5 fermions (3 up, 2 down) with linear forces in 3D

In the 3D continuum (ħ = 1), 5 fermions (3 up, 2 down) have H = Σ pᵢ²/2 + Σ rᵢⱼ, with 10 pairs. Bound the lowest energy E at zero total momentum.

Final and intermediate bounds are rounded outwards (lower ones down, upper ones up), with their coefficients rounded in the safe direction. Gaps come from the printed numbers.

1. Hall and Post's identity. At zero total momentum Σ pᵢ² = Σ (pᵢ − pⱼ)²/5, so H is 2/5 of a sum over pairs of h = −∇² + 5r/2. Total spin at least 1/2 makes at least 3·5·3/8 + 3/8 = 6 of the 10 pairs triplets on average, and those are odd in r. Odd levels lie higher, so that least number is the worst case.

2. A Coulomb envelope. Positive powers of r are convex in 1/r, so they lie above their tangents, and −∇² − g/r ≥ −g²/(2ℓ + 2)² at angular momentum ℓ.
Touching at r = 0.93, h ≥ −∇² + 4.65 − 2.16225/r ≥ 4.65 − 2.16225²/4 ≥ 3.4811 for even pairs.
Touching at r = 1.5, h ≥ −∇² + 7.5 − 5.625/r ≥ 7.5 − 5.625²/16 ≥ 5.5224 for odd pairs.
So E ≥ 1.6·3.4811 + 2.4·5.5224 ≥ 18.823.

3. Local energies. If φu > 0 and Q = r(h − ε)(φu)/φ ≥ 0, then h ≥ ε at that angular momentum, by Barta's inequality. The polynomial u is the series solution of Q = 0, cut off and rounded down.
Even pairs are lowest at ℓ = 0.
ε = 3.8, φ = exp(−1.5r): Q = −ru″ − (2 − 3r)u′ + (3 − 6.05r + 2.5r²)u.
Then u = 1 + 1.5r gives Q ≥ 2.95r − 6.58r² + 3.75r³ ≥ 0, as 6.58² ≤ 4·2.95·3.75.
ε = 4.09, φ = exp(−2.2r): Q = −ru″ − (2 − 4.4r)u′ + (4.4 − 8.93r + 2.5r²)u.
Then u = 1 + 2.2r + 1.738r² gives Q ≥ 0.002r + 5.7956r² − 10.021r³ + 4.345r⁴ ≥ 0, as 10.021² ≤ 4·5.7956·4.345.
ε = 4.18, φ = exp(−2.6r): Q = −ru″ − (2 − 5.2r)u′ + (5.2 − 10.94r + 2.5r²)u.
Then u = 1 + 2.6r + 2.68r² + 1.32r³ gives Q ≥ 0.02r + 0.024r² + 4.636r³ − 7.741r⁴ + 3.3r⁵ ≥ 0, as 7.741² ≤ 4·4.636·3.3.
Odd pairs are lowest at ℓ = 1.
ε = 5.6, φ = r·exp(−2r): Q = −ru″ − (4 − 4r)u′ + (8 − 9.6r + 2.5r²)u.
Then u = 1 + 2r gives Q ≥ 14.4r − 16.7r² + 5r³ ≥ 0, as 16.7² ≤ 4·14.4·5.
ε = 5.90, φ = r·exp(−2.2r): Q = −ru″ − (4 − 4.4r)u′ + (8.8 − 10.74r + 2.5r²)u.
Then u = 1 + 2.2r + 1.83r² gives Q ≥ 11.08r² − 14.16r³ + 4.575r⁴ ≥ 0, as 14.16² ≤ 4·11.08·4.575.
ε = 6.07, φ = r·exp(−3r): Q = −ru″ − (4 − 6r)u′ + (12 − 15.07r + 2.5r²)u.
Then u = 1 + 3r + 3.89r² + 2.81r³ + 1.18r⁴ gives Q ≥ 0.03r + 0.07r² + 0.1377r³ + 9.858r⁴ − 10.76r⁵ + 2.95r⁶ ≥ 0, as 10.76² ≤ 4·9.858·2.95.
The first polynomials give E ≥ 1.6·3.8 + 2.4·5.6 = 19.52, and the last E ≥ 1.6·4.18 + 2.4·6.07 = 21.256.

4. A trial state. Fill the unit oscillator's orbitals, labelled by Cartesian quanta: (0,0,0) (1,0,0) (0,1,0) for spin up; (0,0,0) (1,0,0) for spin down. The pair distribution follows from the form factors ⟨a|e^(ik·r)|b⟩, quoted without e^(−x/2), where x = k²/2. Each mode contributes the Laguerre polynomial Lₙ(y) on the diagonal, and the squared modulus (m!/n!)y^(n−m)[Lₘ^(n−m)(y)]² between m < n quanta, with y half the square of that component of k. The squared form factors between different orbitals average to x/3 for (0,0,0)(1,0,0), (0,0,0)(0,1,0); x²/15 for (1,0,0)(0,1,0).
Averaged over directions, the square of the diagonal form factors' sum is 25 − 10x + 19x²/15.
Exchange removes the sum of all squared moduli, 3 + 8x²/15 (spin up) and 2 + x²/5 (spin down).
Halving the rest, Σ⟨e^(ik·rᵢⱼ)⟩ = (10 − 5x + 4x²/15)e^(−x). By Fourier transformation, xʲe^(−x) adds to ⟨rˢ⟩ the Gaussian's value times (−s/2)(1 − s/2)…(j − 1 − s/2).
In Σ⟨rᵢⱼ⟩ the powers of x count as 1, −1/2, −1/4 times 2√(2/π), which gives (10 + 5/2 − 1/15)·2√(2/π) ≤ 19.841.
No particle can lose a quantum, so the centre of mass is in its ground state, and the relative motion has the oscillator energy 3 + 6 = 9, half of it kinetic.

5. The upper bound. Stretching that state by t gives ⟨H⟩ ≤ 9/(2t²) + 19.841t. At t = 0.77, E ≤ 22.868.

Result: 21.256 ≤ E ≤ 22.868. Relative to the trial state's kinetic energy, (9/2)/0.77² ≈ 7.59, the gaps are 53.3% (Coulomb envelope), 44.1% (first polynomial) and 21.2% (last polynomial). The pair's numerical solution, which guided each ε, would give 21.750 (uncertified).

Second case. 5 bosons have H = Σ pᵢ²/2 + Σ rᵢⱼ, with 10 pairs.

1. Hall and Post's identity. At zero total momentum Σ pᵢ² = Σ (pᵢ − pⱼ)²/5, so H is 2/5 of a sum over pairs of h = −∇² + 5r/2.

2. A Coulomb envelope.
Touching at r = 0.93, h ≥ −∇² + 4.65 − 2.16225/r ≥ 4.65 − 2.16225²/4 ≥ 3.4811.
So E ≥ 4·3.4811 ≥ 13.924.

3. Local energies.
ε = 3.8, φ = exp(−1.5r): Q = −ru″ − (2 − 3r)u′ + (3 − 6.05r + 2.5r²)u.
Then u = 1 + 1.5r gives Q ≥ 2.95r − 6.58r² + 3.75r³ ≥ 0, as 6.58² ≤ 4·2.95·3.75.
ε = 4.09, φ = exp(−2.2r): Q = −ru″ − (2 − 4.4r)u′ + (4.4 − 8.93r + 2.5r²)u.
Then u = 1 + 2.2r + 1.738r² gives Q ≥ 0.002r + 5.7956r² − 10.021r³ + 4.345r⁴ ≥ 0, as 10.021² ≤ 4·5.7956·4.345.
ε = 4.18, φ = exp(−2.6r): Q = −ru″ − (2 − 5.2r)u′ + (5.2 − 10.94r + 2.5r²)u.
Then u = 1 + 2.6r + 2.68r² + 1.32r³ gives Q ≥ 0.02r + 0.024r² + 4.636r³ − 7.741r⁴ + 3.3r⁵ ≥ 0, as 7.741² ≤ 4·4.636·3.3.
ε = 4.25, φ = exp(−3r): Q = −ru″ − (2 − 6r)u′ + (6 − 13.25r + 2.5r²)u.
Then u = 1 + 3r + 3.791r² + 2.582r³ + 0.9618r⁴ gives Q ≥ 0.004r + 0.004r² + 0.00125r³ + 4.12r⁴ − 6.2889r⁵ + 2.4045r⁶ ≥ 0, as 6.2889² ≤ 4·4.12·2.4045.
The first polynomial gives E ≥ 4·3.8 = 15.2, and the last E ≥ 4·4.25 = 17.

4. A trial state. With all 5 in exp(−r²/2), the relative motion has the oscillator energy 6, half of it kinetic, and Σ⟨rᵢⱼ⟩ = 10·2√(2/π) ≤ 15.958.

5. The upper bound. Stretching that state by t gives ⟨H⟩ ≤ 3/t² + 15.958t. At t = 0.72, E ≤ 17.277.

Result: 17 ≤ E ≤ 17.277. Relative to the trial state's kinetic energy, 3/0.72² ≈ 5.79, the gaps are 57.9% (Coulomb envelope), 35.9% (first polynomial) and 4.8% (last polynomial). The pair's numerical solution would give 17.227 (uncertified).